Magnetization steps of spins 1 on a 10-site fragment of the body-centred cubic lattice

All 10 sites have spin s = 1. H = Σ J Sᵢ·Sⱼ over 16 bonds:
J = 1 on 1–3, 1–4, 2–3, 2–4, 3–5, 3–6, 3–7, 4–6, 4–7, 4–8, 5–9, 6–9, 6–10, 7–9, 7–10, 8–10
Bound the lowest energy E(S) of each total spin. With M the total Sᶻ, which M are provably the ground state's in H − hM?

Bounds on E(S) are rounded outwards (lower ones down, upper ones up), and the largest ε is rounded up. Gaps, steps and percentages come from the printed numbers.

The polarized state has E(10) = 16×1 = 16. A magnon Σ uᵢS⁻ᵢ lowers this by ε if εuᵢ = Σⱼ J sⱼ(uᵢ − uⱼ). Here Σⱼ J sⱼ is 2 on {1,2,5,8}, 5 on {3,4}, 4 on {6,7} and 3 on {9,10}, which leads to ε(ε − 2)(ε − 4)(ε³ − 10ε² + 29ε − 22)(ε⁴ − 16ε³ + 85ε² − 176ε + 120) = 0. The largest ε is the top root of ε⁴ − 16ε³ + 85ε² − 176ε + 120, just under 7.5522. With each spin split into 2s spins 1/2, magnons are bosons whose hard cores and SᶻSᶻ repulsion (J > 0) only raise the energy, so E(10 − k) ≥ 16 − 7.5522k, and ε is the saturation field.

For S = 4, split H − 2.72M into solvable pieces, whose minima add up to a lower bound. S(A) sums the spins on the sites A, and a ⊗ b → c gives the sizes of two spins and of their sum. M′ is a piece's own M:
  0.56 S₅·S₉ − 1.12M′ is least at 1 ⊗ 1 → 1: 0.56×(−1) − 1.12×1 = −1.68; likewise S₈·S₁₀
  0.32 S₃·S(1,2) − 0.64M′ is least at 1 ⊗ 2 → 1: 0.32×(−3) − 0.64×1 = −1.6; likewise S₄·S(1,2)
  0.12 S₃·S(1,5) − 0.24M′ is least at 1 ⊗ 2 → 1: 0.12×(−3) − 0.24×1 = −0.6; likewise S₃·S(2,5), S₄·S(1,8) and S₄·S(2,8)
  0.08 S₃·S(1,2,5) − 0.24M′ is least at 1 ⊗ 3 → 2: 0.08×(−4) − 0.24×2 = −0.8; likewise S₄·S(1,2,8)
  0.24 S₃·S(1,2,5,6,7) is least at 1 ⊗ 5 → 4: 0.24×(−6) = −1.44; likewise S₄·S(1,2,6,7,8)
  0.12 S(3,4)·S(1,2,6) − 0.24M′ is least at 2 ⊗ 3 → 1: 0.12×(−8) − 0.24×1 = −1.2; likewise S(3,4)·S(1,2,7)
  0.44 S(3,9)·S(5,6,7) − 0.88M′ is least at 2 ⊗ 3 → 1: 0.44×(−8) − 0.88×1 = −4.4; likewise S(4,10)·S(6,7,8)
  0.2 S(6,7)·S(3,4,9,10) is least at 2 ⊗ 4 → 2: 0.2×(−10) = −2
  0.36 S(6,7)·S(9,10) − 0.72M′ is least at 2 ⊗ 2 → 1: 0.36×(−5) − 0.72×1 = −2.52
Bonds in several pieces get their full J: 0.32 + 0.24 + 3×0.12 + 0.08 = 1 on 1–3; 0.44 + 0.24 + 2×0.12 + 0.08 = 1 on 3–5; 0.44 + 0.24 + 0.2 + 0.12 = 1 on 3–6; 0.56 + 0.44 = 1 on 5–9; 0.44 + 0.36 + 0.2 = 1 on 6–9 (and bonds equivalent by symmetry). The pieces' fields total 2×0.64 + 6×0.24 = 2.72 on 1, 2; 0.88 + 0.64 + 5×0.24 = 2.72 on 3, 4; 1.12 + 0.88 + 3×0.24 = 2.72 on 5, 8; 2×0.88 + 0.72 + 0.24 = 2.72 on 6, 7; 1.12 + 0.88 + 0.72 = 2.72 on 9, 10. The sum is −2×1.68 − 2×1.6 − 4×0.6 − 2×0.8 − 2×1.44 − 2×1.2 − 2×4.4 − 2 − 2.52 = −29.16, so at M = S, E(S) ≥ −29.16 + 2.72S.

A moment bound minimizes ⟨H⟩ requiring only ⟨O†O⟩ ≥ 0 for spin polynomials O of a given degree (at degree 3, scalars and vectors on connected sites), and that S² acts as S(S+1) in the moments used. From degree 2 it also uses two facts about a sector's lowest state: ⟨[H, Sᵢ·Sⱼ×Sₖ]⟩ = 0, and ⟨[O, [H, O]]⟩ ≥ 0 for O = Σ c Sᵢ·Sⱼ. At S = 4 the sizes are 18 (<0.1 s), 300 (0.3 s) and 1375 (3 s) moments. Certified bounds on E(S), with the pieces retuned for each S:
S | multiplets | magnons ≥ | pieces ≥ | degree 1 ≥ | degree 2 ≥ | degree 3 ≥ | trial ≤
9 | 9 | 8.447 | 8.260 | −7.298 | 8.393 | 8.447 | 8.448
8 | 45 | 0.895 | 1.081 | −13.159 | 1.759 | 1.862 | 1.866
7 | 155 | −6.657 | −5.267 | −18.185 | −3.924 | −3.778 | −3.769
6 | 405 | −14.209 | −10.434 | −22.424 | −8.677 | −8.505 | −8.487
5 | 837 | −21.761 | −14.834 | −25.928 | −12.528 | −12.357 | −12.334
4 | 1398 | −29.314 | −18.280 | −28.749 | −15.566 | −15.417 | −15.394
3 | 1890 | −36.866 | −20.000 | −30.934 | −17.873 | −17.764 | −17.745
2 | 2025 | −44.418 | −20.000 | −31.115 | −19.486 | −19.457 | −19.453
1 | 1585 | −51.970 | −20.000 | −28.585 | −17.908 | −17.803 | −17.776
0 | 603 | −59.522 | −20.000 | −24.846 | −16.174 | −16.048 | −15.981

Relative to the spectrum's width, about 16 + 19.453 = 35.453, the worst gaps to the trial energies are 123% for magnons (at S = 0), 11% for pieces (at S = 0), 44% for degree 1 (at S = 9), 0.55% for degree 2 (at S = 5) and 0.19% for degree 3 (at S = 0).

M = S is lowest wherever its trial energy − hS is below the lower bound − hS′ of every other spin S′. That proves these steps below saturation:
  M = 2 between h = 0 and −17.764 + 19.453 = 1.689
  M = 3 between h = −17.745 + 19.457 = 1.712 and −15.417 + 17.745 = 2.328
  M = 4 between h = −15.394 + 17.764 = 2.37 and −12.357 + 15.394 = 3.037
  M = 5 between h = −12.334 + 15.417 = 3.083 and −8.505 + 12.334 = 3.829
  M = 6 between h = −8.487 + 12.357 = 3.87 and −3.778 + 8.487 = 4.709
  M = 7 between h = −3.769 + 8.505 = 4.736 and 1.862 + 3.769 = 5.631
  M = 8 between h = 1.866 + 3.778 = 5.644 and 8.447 − 1.866 = 6.581
  M = 9 between h = 8.448 − 1.862 = 6.586 and 16 − 8.448 = 7.552
The widest of these, at 1/5 of the full M, spans 22% of the saturation field. With the upper and lower bounds swapped, the same test shows that S = 0 and 1 are never lowest at any h ≥ 0. The graph is bipartite, so Lieb–Mattis gives S = 2 at h = 0 without any numerics.